5 particles with the Yukawa repulsion exp(−2r)/r in a periodic 2D cell

5 identical classical particles lie in a periodic cell of area 5, which is a square. They and their images interact by v(r) = exp(−2r)/r. Enclose e₀, the least value of the energy per particle e.

Bounds, including those on the frustration, are rounded outwards (lower ones down, upper ones up). Gaps come from the printed bounds.

The edges are 2.236, 2.236, and the wave exp(2πik·x) with indices (n₁ n₂) has k² = q/5, where q = n₁² + n₂². Take Ewald's split v = s + w with s = ∫ exp(−τr²) exp(−1/τ) dτ/√(πτ) over τ > π, and let a hat denote the Fourier transform. Then e = b + ½ Σ s(r) + ½ Σ m ŵ(k). The first sum is over a particle's partners and images, averaged over particles, and the second over k ≠ 0, with m = |Σ exp(2πik·x)|²/25. The constant is b = [ŵ(0) − w(0)]/2 = 0.365050373. Both sums are nonnegative, so e₀ ≥ 0.3650.

A Bravais lattice fits if its reciprocal basis has integer indices with determinant ±5. The best found are:
basis | q | first three r (partners) | ½ Σ s | ½ Σ m ŵ | e, at most
(1 2) (2 −1) | 5, 5 | 1 (4), 1.414 (4), 2 (4) | 0.019291768 | 0.016632108 | 0.40097425
(1 1) (3 −2) | 2, 13 | 0.632 (2), 1.265 (2), 1.612 (4) | 0.145 | 0.108 | 0.619
(1 0) (0 5) | 1, 25 | 0.447 (2), 0.894 (2), 1.342 (2) | 0.514 | 0.326 | 1.206
None of 303 numerical descents beats the first.

Following Delsarte and Yudin, move a function g(x) = Σ g_k cos(2πk·x)/5 from the first sum to the second. Both stay nonnegative if g lies below s summed over images and g_k ≥ −ŵ(k), and the bound rises by [g₀ − g(0)]/2. Linear programs find g, and Taylor bounds on boxes prove the inequality. Gaps are relative to the 0.0359 between b and the upper bound. Unused waves have g_k = 0, so their ½ Σ m ŵ is dropped, which is listed for the best trial on the same scale. The relaxed (dual) optimum can give an unused wave an impossible m ≤ −0.002, and the first with k² < 5.5 is named.
q up to | waves | lower bound | gap | dropped | violated | seconds
1 | 4 | 0.3731 | 78% | 46% | m(1 1) = −0.20 | 0.07
2 | 8 | 0.3834 | 49% | 46% | m(3 1) = −0.23 | 0.04
5 | 20 | 0.39846 | 7.0% | 1.1% | m(3 1) = −0.26 | 0.07
10 | 36 | 0.400175 | 2.2% | under 0.1% | m(3 2) = −0.21 | 0.1
16 | 48 | 0.400682 | 0.81% | under 0.1% | m(4 1) = −0.068 | 0.2
25 | 80 | 0.40097333 | 0.0026% | under 0.1% | – | 0.1 (second of two passes)
So 0.40097333 ≤ e₀ ≤ 0.40097425. The smallest gaps also reflect the solver's tolerance, which tightens from row to row.

Some waves of the best certificate, with m averaged over those related by symmetry (uncertified; 0 means zero within the solvers' tolerance):
indices | number | q | k | ŵ | ŵ + g_k | m, relaxed | m, trial
(1 0) | 4 | 1 | 0.447 | 0.308 | 0.344 | 0 | 0
(1 1) | 4 | 2 | 0.632 | 0.107 | 0.104 | 0 | 0
(2 0) | 4 | 4 | 0.894 | 0.0182 | 0 | 0.0053 | 0
(2 1) | 8 | 5 | 1.000 | 0.00812 | 0 | 0.49 | 0.50
(2 2) | 4 | 8 | 1.265 | 0.000826 | 0 | 0.027 | 0
(3 0) | 4 | 9 | 1.342 | 0.000397 | 0 | 0.028 | 0
(3 1) | 8 | 10 | 1.414 | 0.000193 | 0 | 0.47 | 0.50
(3 2) | 8 | 13 | 1.612 | 2.31×10⁻⁵ | 0.00432 | 0 | 0
(4 0) | 4 | 16 | 1.789 | 2.89×10⁻⁶ | 0 | 0.023 | 0

The infinite triangular crystal has e = 0.39354285. This cell provably frustrates it, by between 0.00743 and 0.00744 per particle.